Ground-space overlaps and the gap of a qutrit chain with a matrix-product ground state

On an infinite chain with the states |0⟩, |1⟩, |2⟩, Ω has amplitudes ⋯A(s₁)A(s₂)⋯, where
A(0) = [[1,−1], [−1,−1]]
A(1) = [[0,1], [−1,2]]
A(2) = [[2,2], [0,−2]]
In H = Σhᵢ, each h projects 2 adjacent sites on the kernel of their density matrix in Ω. Bound the bulk gap Δ.

All bounds are rounded outwards (lower ones down, upper ones up). Percentages come from the printed bounds.

The entries of A(s₁)A(s₂) give the 2-site states that occur in Ω:
(1,1): 2|00⟩ + |01⟩ + 2|02⟩ − |10⟩ − |11⟩ − 2|21⟩ + 4|22⟩
(1,2): −|01⟩ + 4|02⟩ − |10⟩ + 2|11⟩ − 2|12⟩ − 4|20⟩ + 6|21⟩
(2,1): |01⟩ − 2|02⟩ − 3|10⟩ − 2|11⟩ − 2|12⟩ + 2|20⟩ + 2|21⟩
(2,2): 2|00⟩ − 3|01⟩ − |10⟩ + 3|11⟩ − 6|12⟩ + 2|20⟩ − 4|21⟩ + 4|22⟩
They span 4 of 9 dimensions. Products of length 2 span all 2×2 matrices and 3 sites have exactly 4 zero-energy states. So on any longer stretch those differ only by their end indices, and Ω is the infinite chain's only one.

Lower bounds. Let εₘ be the least nonzero level of m consecutive terms with open ends. Terms more than 1 apart commute, so their products are ≥ 0, and ‖h‖ ≤ 1. Squaring the block and adding its translates, as Knabe did, then gives Δ ≥ (mεₘ − 1)/(m − 1), which no length below makes positive. A semidefinite program also finds a γ for which H² − γH splits into positive m-term pieces and positive distant products, so Δ ≥ γ.
m | largest matrix | εₘ ≥ | unknowns in the program | γ | seconds
2 | 27 | 0.1458 | 15 | fails (≈ −0.36) | 0.01
3 | 81 | 0.1479 | 276 | 0.0920 | 0.1
4 | 243 | 0.1373 | 3003 | 0.1080 | 9
5 | 729 | 0.1328 | – | not run | 0.5

The transfer map E(X) = ΣA(s)XA(s)ᵀ is [[5,3,3,6], [−1,−5,0,−1], [−1,0,−5,−1], [2,−1,−1,9]] on X₁₁,X₁₂,X₂₁,X₂₂. From (x + 5)(x − 11)(x² + 2x − 11) = 0 its top eigenvalue is λ = 11, with left eigenvector L = diag(1, 3) and right R = [[15,−2], [−2,17]]. The next in modulus is −5, so the correlation length is 1.27.

Inner products of n-site ground states are entries of Eⁿ:
E²: [[31,−6,−6,78], [−2,23,−2,−10], [−2,−2,23,−10], [30,2,2,95]]
E³: [[323,45,45,900], [−51,−111,14,−123], [−51,14,−111,−123], [336,−15,−15,1031]]
E⁴: [[3325,−156,−156,9948], [−404,525,−100,−1316], [−404,−100,525,−1316], [3772,52,52,11325]]
They fix δ = ‖G_XY G_YZ − G_XYZ‖, where G projects on the zero-energy states of adjacent stretches X, Y, Z. Following Fannes, Nachtergaele and Werner, cover the chain by blocks XY of m terms, s = |X| = |Z| sites apart. Each is at least εₘ(1 − G), and those projectors add up to an operator with gap at least 1 − 2δ. Averaging over the s placements gives Δ ≥ (s/m)εₘ(1 − 2δ):
2+1+2 sites: δ ≤ 0.646, no bound
2+2+2 sites: δ ≤ 0.211, Δ ≥ (2/3)·0.1479·0.578 ≥ 0.0569
3+2+3 sites: δ ≤ 0.217, Δ ≥ (3/4)·0.1373·0.566 ≥ 0.0582
3+3+3 sites: δ ≤ 0.101, Δ ≥ (3/5)·0.1328·0.798 ≥ 0.0635
Nachtergaele's martingale method instead sorts an excitation by the leftmost site Z at which it leaves the ground space. If YZ has n sites and m terms, X is infinite and δ√n < 1, then Δ ≥ εₘ(1 − δ√n)²/m:
∞+2+1 sites: δ ≤ 0.247, δ√3 ≤ 0.428, Δ ≥ 0.1458·0.572²/2 ≥ 0.0238
∞+3+1 sites: δ ≤ 0.124, δ√4 ≤ 0.248, Δ ≥ 0.1479·0.752²/3 ≥ 0.0278
∞+4+1 sites: δ ≤ 0.0512, δ√5 ≤ 0.115, Δ ≥ 0.1373·0.885²/4 ≥ 0.0268
∞+5+1 sites: δ ≤ 0.0234, δ√6 ≤ 0.058, Δ ≥ 0.1328·0.942²/5 ≥ 0.0235

One site has density matrix [[60,−35,43], [−35,145,−93], [43,−93,158]]/363. A single mode Σₓe^(ikx)(Oₓ − ⟨O⟩)Ω is orthogonal to Ω, so Δ is at most its energy f/S, where f and S are the Fourier sums over all x of ⟨O₀†HOₓ⟩ and of the connected Cₓ = ⟨O₀†Oₓ⟩. Cₓ and S come from unrounded values:
O | ⟨O⟩ | C₀, C₁, C₂ | f | k | S | Δ ≤
|0⟩⟨0| | 20/121 | 0.138, 84/14641, 4/14641 | 0.2141 + 0.01684 cos k | 0 | 0.1509 | 1.54
|0⟩⟨1| | −35/363 | 0.390, −0.0128, −0.00925 | 0.465 + 0.0909 cos k | π | 0.397 | 0.943
|0⟩⟨2| | 43/363 | 0.421, −0.0656, 0.0292 | 0.542 + 0.0369 cos k | π | 0.659 | 0.767
|1⟩⟨0| | −35/363 | 0.156, −0.0128, −0.00925 | 0.1447 − 0.01026 cos k | π/2 | 0.1734 | 0.835
|1⟩⟨1| | 145/363 | 0.240, −0.0591, 0.0243 | 0.1853 − 0.04697 cos k | π | 0.4397 | 0.529
|1⟩⟨2| | −31/121 | 0.370, 0.0415, −0.00262 | 0.3689 + 0.1106 cos k | 2π/3 | 0.3402 | 0.922
|2⟩⟨0| | 43/363 | 0.151, −0.0656, 0.0292 | 0.0950 − 0.0261 cos k | π | 0.389 | 0.312
|2⟩⟨1| | −31/121 | 0.334, 0.0415, −0.00262 | 0.2636 + 0.02133 cos k | 0 | 0.4197 | 0.679
|2⟩⟨2| | 158/363 | 0.246, −0.0572, 0.0233 | 0.211 − 0.0143 cos k | π | 0.439 | 0.514
Optimizing a plane wave of one tensor that replaces the A's on 1, 2, 3, 4, 5 sites (8, 24, 72, 216, 648 parameters, 3 s) gives Δ ≤ 0.138, 0.1110, 0.1102, 0.1101, 0.1101 at k = π.

So 0.1080 ≤ Δ ≤ 0.1101, a width of 1.9% of the upper bound. Overlapping blocks reach 58% of the upper bound, and the martingale method 25%.